Bounds from concavity in the site-dependent Hubbard model on a two-dimensional net with four-rings and six sites per cell at n = 1

Spin-½ electrons move on an infinite two-dimensional lattice with sites A, B, C, D, E and F in each cell. Each cell's bonds, with the far end's cell offset in brackets, are of five types:
  α: A–B, D–E
  β: A–C, E–C(1,1)
  γ: B–F, D–F
  δ: C–F, F–C(1,1)
  ζ: F–C(1,0), F–C(0,1)
Coordination numbers are 2 for A, B, D and E, and 6 for C and F.

  H = −Σ_bonds t T_ij + Σ_sites (U/2) q_i²,

with T_ij = Σ_σ (c†_iσ c_jσ + h.c.) and q_i = n_i − 1. Here t = 1; U = 4 on A, E and F; U = 0 on B, C and D. There is n = 1 electron per site, and e is the ground-state energy per site. Let x = 4 be the value of U where it is not zero. What do energy bounds at other values of x prove about w = ⟨∂H/∂x⟩ per site, in any ground state at x = 4?

Bounds on e and w are rounded outwards (lower ones down, upper ones up), and a tiny safety margin can shift even round values. Gaps come from the printed numbers.

Here w = (1/6)⟨q_i² on A and E⟩ + (1/12)⟨q_i² on F⟩, averaged over equivalent terms. The ground state at x = 4 is a trial state at any other x, so e(x) ≤ e(4) + (x − 4)w. A lower bound at a larger x therefore limits w from below, and one at a smaller x from above.

Lower bounds come from Anderson's argument. In a symmetry-averaged state equivalent terms have equal means, so one cell of H has the same mean as any cluster operator h with the same total coefficient for each type of term. That mean is at least the lowest level of h over all particle numbers, or the sum of these if several clusters share h. The equivalent sites are A ~ E and B ~ D. The coefficients are optimized on the sites A00 B00 C00 F00 (I) and F00 C01 F01 C11 (II), and then on A00 B00 C00 D00 F00 C01 C10 C11, there with T_ij and S_i·S_j allowed on further pairs (S_i the spin at i), in 12 s a point. Sites are named by position, so B10 is site B of cell (1,0). Upper bounds are from mean-field states or strips in matrix-product states of bond dimension up to 64. The gap between the two is given relative to the energy that the upper bound gains over uncorrelated sites, filled at random so as to minimize just the on-site terms. These have energy 0.

At x = 4, with sites numbered from 1 as listed, the coefficients on four sites round to
  h on I = −2 T_12 − 2 T_13 − 2 T_24 − 1.35 T_34 + 4 q_1² + 0.67 q_4².
  h on II = −0.65(T_14 + T_23)/2 − 2(T_12 + T_34)/2 + 1.33(q_1² + q_3²)/2.
With 0, 1, 2, … electrons the lowest levels are about 4.67, −1.06, −5.11, −6.09, −6.330, −6.09, −5.11, −1.06, 4.67 on I; 1.33, −0.37, −1.90, −2.74, −3.391, −2.74, −1.90, −0.37, 1.33 on II. The proved minima give e ≥ [−6.3305 − 3.3915]/6 ≥ −1.621.

At x = 8, the coefficients on four sites round to
  h on I = −2 T_12 − 2 T_13 − 2 T_24 − 1.04 T_34 + 8 q_1² + 1.78 q_4².
  h on II = −0.96(T_14 + T_23)/2 − 2(T_12 + T_34)/2 + 2.22(q_1² + q_3²)/2.
The levels are about 9.78, 0.82, −3.27, −4.81, −5.119, −4.81, −3.27, 0.82, 9.78 on I; 2.22, 0.08, −1.78, −2.58, −3.051, −2.58, −1.78, 0.08, 2.22 on II. The proved minima give e ≥ [−5.1190 − 3.0514]/6 ≥ −1.362.

The table's other lower bounds, including all those on 8 sites, come from separate certificates that are not shown. Unless stated otherwise, what follows uses the better lower bound in each row.
x | lower bound, 4 sites | lower bound, 8 sites | upper bound | gap
0 | −2.001 | −1.631 | – | –
1 | −1.888 | −1.512 | – | –
2 | −1.790 | −1.403 | −1.212 | 16%
3 | −1.701 | −1.305 | – | –
4 | −1.621 | −1.217 | −0.980 | 24%
6 | −1.481 | −1.066 | – | –
8 | −1.362 | −0.943 | −0.735 | 28%
12 | −1.174 | −0.757 | – | –
16 | −1.030 | −0.627 | – | –

The chords from x = 4 are:
  to 0: w ≤ (−0.980 + 1.631)/4 ≤ 0.163
  to 1: w ≤ (−0.980 + 1.512)/3 ≤ 0.178
  to 2: w ≤ (−0.980 + 1.403)/2 ≤ 0.212
  to 3: w ≤ (−0.980 + 1.305) ≤ 0.325
  to 6: w ≥ (−1.066 + 0.980)/2 ≥ −0.043
  to 8: w ≥ (−0.943 + 0.980)/4 ≥ 0.009
  to 12: w ≥ (−0.757 + 0.980)/8 ≥ 0.027
  to 16: w ≥ (−0.627 + 0.980)/12 ≥ 0.029
So 0.029 ≤ w ≤ 0.163, from x = 16 and 0. The trial state has 0.102 (uncertified). With four sites the range is −0.005 to 0.256. The short chord to 6 is not the best, and over so small a step the gap 0.237 amounts to 0.12 in w.

At x = 2 the best chords go to 12 and 0: w ≥ (−0.757 + 1.212)/10 ≥ 0.045 and w ≤ (−1.212 + 1.631)/2 ≤ 0.210, against 0.125 in the trial state.
At x = 8 the best chords go to 16 and 1: w ≥ (−0.627 + 0.735)/8 ≥ 0.013 and w ≤ (−0.735 + 1.512)/7 ≤ 0.111, against 0.047 in the trial state.
These two ranges overlap, so they do not prove that w changes at all. Concavity also fills in the table: e(5) is at least the average of −1.217 and −1.066, so at least −1.142, and at most −0.980 + 1 × (0.163) ≤ −0.817.